Lower bounds from spin-reflection positivity for a 16-site piece of the square lattice in the attractive Hubbard model

The sites, with one orbital each, lie on a square grid:

     1   2
     3   4   5   6   7
 8   9  10  11  12  13
14      15  16

The 21 nearest-neighbour bonds are 1–2, 3–4–5–6–7, 8–9–10–11–12–13, 15–16, 1–3, 2–4, 3–9, 4–10, 5–11, 6–12, 7–13, 8–14, 10–15 and 11–16. The Hamiltonian is H = −t Σ hᵢⱼ + U Σ nᵢ↑nᵢ↓, where hᵢⱼ = Σσ (c†ᵢσ cⱼσ + h.c.) hops along a bond. Here t = 1 and U = −4, so energies are in units of t.

E(N) is the lowest energy of this finite lattice model with N electrons. We certify E(4) and its even neighbours.

Bounds are rounded outwards (lower ones down, upper ones up), unless marked ≈. Differences and percentages come from the printed numbers, and errors marked < are rounded up.

Every multiplet of 4 electrons has a state with two of each spin. Its amplitudes form a 120×120 matrix W, indexed by the up and down occupations a and b. H acts as L(W) = TW + WT + D∘W, where T is the one-body operator for two spinless fermions, ∘ multiplies entries and D(a, b) = −4a·b. So D is minus a Gram matrix.

Replacing a Hermitian W by |W| can't raise that term and changes no other, so some lowest state has W₀ ⪰ 0 (Lieb). If W ≻ 0 and L(W) ⪰ eW, then E(4) tr(W₀W) = tr(W₀L(W)) ≥ e tr(W₀W). This matrix form of Barta's bound needs only 120×120 factorizations for 14,400 amplitudes. The one-electron levels are ±3.023, ±2.267, ±1.757, ±1.469, ±0.917, ±0.632, ±0.436 and ±0.224. W = 1 has L(W) = 2T − 8, so the lowest two give e ≈ 2×(−5.290) − 8 = −18.580. The best determinant found gives −12.06228 and a converged Lanczos vector −13.20572. Errors below are measured from the latter, as shares of the correlation energy between the two, 1.14344.

The matrix exp(−βT) is a number-projected BCS state, and multiplying its entries by exp(−gD), a Gutzwiller factor, keeps it positive. With tr W² = 1 and δ = 10⁻⁷ added to the diagonal, the largest e and the Rayleigh quotient bracket E(4) (a dash is below −100):

β | g = 0 | g = 0.05 | g = 0.1 | g = 0.2 | g = 0.3
0.3 | [−14.8, −11.7] | [−15.2, −11.4] | [−15.6, −11.0] | [−16.3, −10.2] | [−16.9, −9.6]
0.5 | [−34, −12.45] | [−14.07, −12.38] | [−14.5, −12.1] | [−15.2, −11.3] | [−16.0, −10.4]
0.7 | [−96, −12.53] | [−21.5, −12.71] | [−13.83, −12.65] | [−14.6, −12.0] | [−15.4, −11.1]
1.5 | [–, −12.1] | [−36, −12.63] | [−20.0, −12.92] | [−14.6, −12.92] | [−14.4, −12.24]
3 | [–, −11.9] | [−45, −12.41] | [−28, −12.74] | [−19.8, −12.95] | [−17.7, −12.48]
10 | [–, −11.8] | [−81, −12.29] | [−73, −12.61] | [−68, −12.85] | [−65, −12.45]

The best lower bound here, at β = 0.7 and g = 0.1, errs by 55%, and the best upper bound, at β = 3 and g = 0.2, by 22%. The latter state's own lower bound is worse than that of W = 1. Lanczos vectors grown from W = 1 needn't be positive, so δ is tuned for their lower bounds.

steps | least eigenvalue of W | δ | E(4) ≥ | error | E(4) ≤ | error
4 | −0.02 | 0.1 | −14.67 | 128% | −12.501 | 62%
8 | −0.007 | 0.1 | −15.12 | 167% | −13.126 | 7.0%
12 | −9×10⁻⁴ | 0.01 | −14.70 | 131% | −13.2002 | 0.48%
16 | −7×10⁻⁵ | 0.001 | −13.81 | 53% | −13.20506 | 0.058%
24 | 4×10⁻⁵ | 3×10⁻⁴ | −13.270 | 5.6% | −13.20571 | 0.00087%
32 | 2×10⁻⁵ | 3×10⁻⁵ | −13.220 | 1.2% | −13.20572 | <0.0009%

After 81 Lanczos steps, W's eigenvalues begin 0.807, 0.302, 0.226, 0.210 and 0.172. With δ = 10⁻⁹ it proves −13.20574 ≤ E(4) ≤ −13.20572, in 0.07 s. Other sectors go the same way.

N | size of W | free electrons | E(N) ≥ | E(N) ≤ | E(N) − E(N − 2)
2 | 16 | −6.046 | −7.0337 | −7.0336 | –
4 | 120 | −10.580 | −13.2058 | −13.2057 | [−6.1722, −6.1720]
6 | 560 | −14.094 | −18.8587 | −18.8586 | [−5.6530, −5.6528]

So at N = 4 the next pair costs 0.5190 to 0.5194 more than the last, against 1.020 for free electrons.